A strict-correlation bound on the ground state of three electrons hopping on 10 sites of a simple cubic lattice

A finite lattice model has three spin-polarized electrons, at most one per site. The sites are A (0,2,0), B (1,0,1), C (0,2,1), D (1,0,2), E (2,0,2), F (2,1,2), G (0,2,2), H (1,2,2), J (2,2,2), K (0,3,2). The Coulomb pair energy 120/r is rounded to w = 120, 85, 69, 60, 54, 49, 42, 40, 38, 36, 35, 33 at squared distances r² = 1, 2, 3, 4, 5, 6, 8, 9, 10, 11, 12, 13. A trap 36r² around H gives the rounded site energies v = A 180, B 180, C 72, D 144, E 180, F 72, G 36, H 0, J 36, K 72. With n_i counting the particles on site i, the Hamiltonian is Ĥ = T + Σ v_i n_i + W, where W is the total repulsion and T hops with amplitude −t = −20 along the bonds AC, BD, CG, DE, EF, FJ, GH, GK, HJ. E₀ is its lowest eigenvalue.

Bounds are rounded outwards (lower ones down, upper ones up). Gaps come from the printed numbers.

The pair energies are
   B   C   D   E   F   G   H   J   K
A 49 120  40  35  40  60  54  42  54
B     54 120  85  69  49  54  49  36
C         49  40  49 120  85  54  85
D            120  85  54  60  54  38
E                120  42  54  60  33
F                     54  85 120  42
G                        120  60 120
H                            120  85
J                                 54

Upper bounds. Without hopping, the best configuration (list of occupied sites) is FHK, with repulsion 85 + 42 + 85 = 212 and site energy 144, so E₀ ≤ 356. A trial vector from diagonalizing 120 states gives E₀ ≤ 303.09, with ⟨n⟩ = A 0.02, B 0.002, C 0.30, D 0.02, E 0.06, F 0.67, G 0.44, H 0.81, J 0.38, K 0.30. Gaps are relative to the 52.91 that hopping gains.

Lower bounds. For any potential u, Ĥ = (T + Σ (v_i + u_i) n_i) + (W − Σ u_i n_i). The first part describes free fermions, and is at least the sum of its lowest filled levels, which are rounded down here. The second is classical, and is at least its minimum over the 120 configurations.
1. Take u = 0. The filled levels sum to −17.27 + 22.87 + 38.91 = 44.51. The classical minimum is 122, at AEK. So E₀ ≥ 166.51 (gap 258%).
2. Take u = −v, which leaves bare hopping. The filled levels sum to −40.14 − 34.14 − 23.80 = −98.08. The classical minimum is 212 + 144 = 356, at FHK. So E₀ ≥ 257.92 (gap 85%).
3. Take the mean field of the trial occupations, Σ_{j≠i} w_ij ⟨n_j⟩, rounded and shifted: u = (2, 0, 40, 18, 25, 9, 67, 46, 76, 34). The filled levels sum to 33.45 + 69.79 + 81.67 = 184.91. The classical minimum is 162 − 168 = −6, at EGJ. So E₀ ≥ 178.91 (gap 235%).
4. Maximize over u, which is Kohn–Sham theory with the strictly correlated functional, and round: u = (4, 0, 70.5, 10, 4, 66, 107, 136.5, 105, 63.5). The filled levels sum to 101.10 + 113.63 + 131.22 = 345.95. The classical minimum is 162 − 216 = −54, at AGJ (tied with BGJ, CFH, DGJ, EGJ and FHK). So E₀ ≥ 291.95 (gap 21%).

Before u is rounded, mixtures of the free ground states and of the classical minima share one density, A 0.03, B 0.04, C 0.28, D 0.22, E 0.15, F 0.56, G 0.44, H 0.56, J 0.44, K 0.28 (uncertified). The determinant of the filled levels is itself a trial state, with energy at most 313.4. The gap of 11.14 has two sources: the trial vector lies 3.82 above step 4's sum of levels and 7.32 above its classical minimum. Eight of the vector's likeliest configurations are
configuration | repulsion W | Σu | W − Σu above its minimum | probability
FGH | 54 + 85 + 120 = 259 | 309.5 | 3.5 | 0.208
FHK | 85 + 42 + 85 = 212 | 266 | 0 | 0.167
CFH | 49 + 85 + 85 = 219 | 273 | 0 | 0.155
GHJ | 120 + 60 + 120 = 300 | 348.5 | 5.5 | 0.080
CHJ | 85 + 54 + 120 = 259 | 312 | 1 | 0.073
HJK | 120 + 85 + 54 = 259 | 305 | 8 | 0.061
FGJ | 54 + 120 + 60 = 234 | 278 | 10 | 0.059
FJK | 120 + 42 + 54 = 216 | 234.5 | 35.5 | 0.024

Changing the hopping, with u optimized anew and each gap relative to that hopping's gain:
t | E₀ ≥, with u = 0 | E₀ ≥, best u | E₀ ≤ | gap
2 | 193.6 | 354.31 | 355.02 | 72%
8 | 188.8 | 338.07 | 342.14 | 29%
20 | 166.5 | 291.95 | 303.09 | 21%
80 | −43.1 | 23.16 | 40.66 | 5.5%
200 | −603.1 | −553.90 | −537.04 | 1.9%